Three different atoms in a one-dimensional trap

Atoms A, B and C of masses 2, 2 and 1 move on a continuous line, each in a harmonic trap with ħ = ω = 1. Pairs repel by gδ(x − x′), with g(AB) = 0, g(AC) = 1 and g(BC) = 3. E is the second level of even parity of the internal motion, without the centre of mass's ½.

Bounds are rounded outwards (lower ones down, upper ones up). Gaps come from the printed numbers.

In mass-scaled coordinates this is a plane oscillator, where a pair of reduced mass μ makes a δ line of strength γ = g√μ: 1√(2/3) = 0.81650 for AC and 3√(2/3) = 2.4495 for BC. Each ordering fills a wedge of angle φ, with cos²φ = 1 × (2/3)/2² = 1/6 (65.905°) for BAC, cos²φ = 1 × (2/3)/2² = 1/6 (65.905°) for ABC and cos²φ = (2/3) × (2/3)/1² = 4/9 (48.190°) for ACB. Free levels are 1, 3, 3, 3, 5, 5, 5, 5, …, and hard cores on all three pairs give 1 + 180°/65.905° in ABC, so 3 ≤ E ≤ 3.732.

In the free states with (2, 0), (1, 1) and (0, 2) quanta along and across AB, √π V = 0.81650 × [[3/8, −0.1318, 5/24], [−0.1318, 5/12, 0.3953], [5/24, 0.3953, 17/24]] + 2.4495 × [[3/8, 0.1318, 5/24], [0.1318, 5/12, −0.3953], [5/24, −0.3953, 17/24]] ≈ [[1.225, 0.215, 0.680], [0.215, 1.361, −0.646], [0.680, −0.646, 2.313]], with eigenvalues 0.567, 1.513 and 2.818, so first order estimates 3 + 0.567/√π = 3.320.

Weinstein weakens each line by letting it act on only n Hermite modes. With G their free resolvent, each negative eigenvalue of 1/γ + G(ε) is a level lifted above ε. One mode for each line lifts this level by less than 0.01.

Rayleigh–Ritz with polynomials in each wedge's polar coordinates gives upper bounds. Gaps are relative to the shift from 3, about 0.280.
n | trial functions | lower | upper | gap | time
1 | hard cores | 3.00 | 3.74 | 264% | 50 ms
2 | 19 | 3.2794 | 3.2873 | 2.8% | 60 ms
4 | 61 | 3.279634 | 3.279681 | 0.017% | 60 ms
8 | 127 | 3.279662 | 3.279674 | 0.0043% | 90 ms
16 | 271 | 3.2796693 | 3.2796730 | 0.0013% | 0.18 s
32 | 433 | 3.2796716 | 3.2796729 | 0.00046% | 0.57 s
So 3.2796716 ≤ E ≤ 3.2796729. Eight modes give 3.000 without AC (whose trial ⟨V⟩ is 0.213) and 3.000 without BC (whose trial ⟨V⟩ is 0.004).

The same methods enclose the other low levels of this symmetry.
level | free | bounds (lower at n = 8) | all cores hard
lowest | 1 | [1.87521, 1.87554] | 1 + 180°/65.905° ≈ 3.731 in BAC
third | 3 | [3.58880, 3.58895] | 1 + 180°/48.190° ≈ 4.735 in ACB
fourth | 3 | [3.81580, 3.81634] | 3 + 180°/65.905° ≈ 5.731 in BAC
fifth | 5 | [5.008175, 5.008176] | 3 + 180°/65.905° ≈ 5.731 in ABC
sixth | 5 | [5.247190, 5.247218] | 1 + 360°/65.905° ≈ 6.462 in BAC

Scaling all couplings:
g(AC), g(BC) | lower at n = 16 | upper
0.1, 0.3 | 3.0319238 | 3.0319239
0.5, 1.5 | 3.1536565 | 3.1536577
2, 6 | 3.4385834 | 3.4385881
10, 30 | 3.6637386 | 3.6637400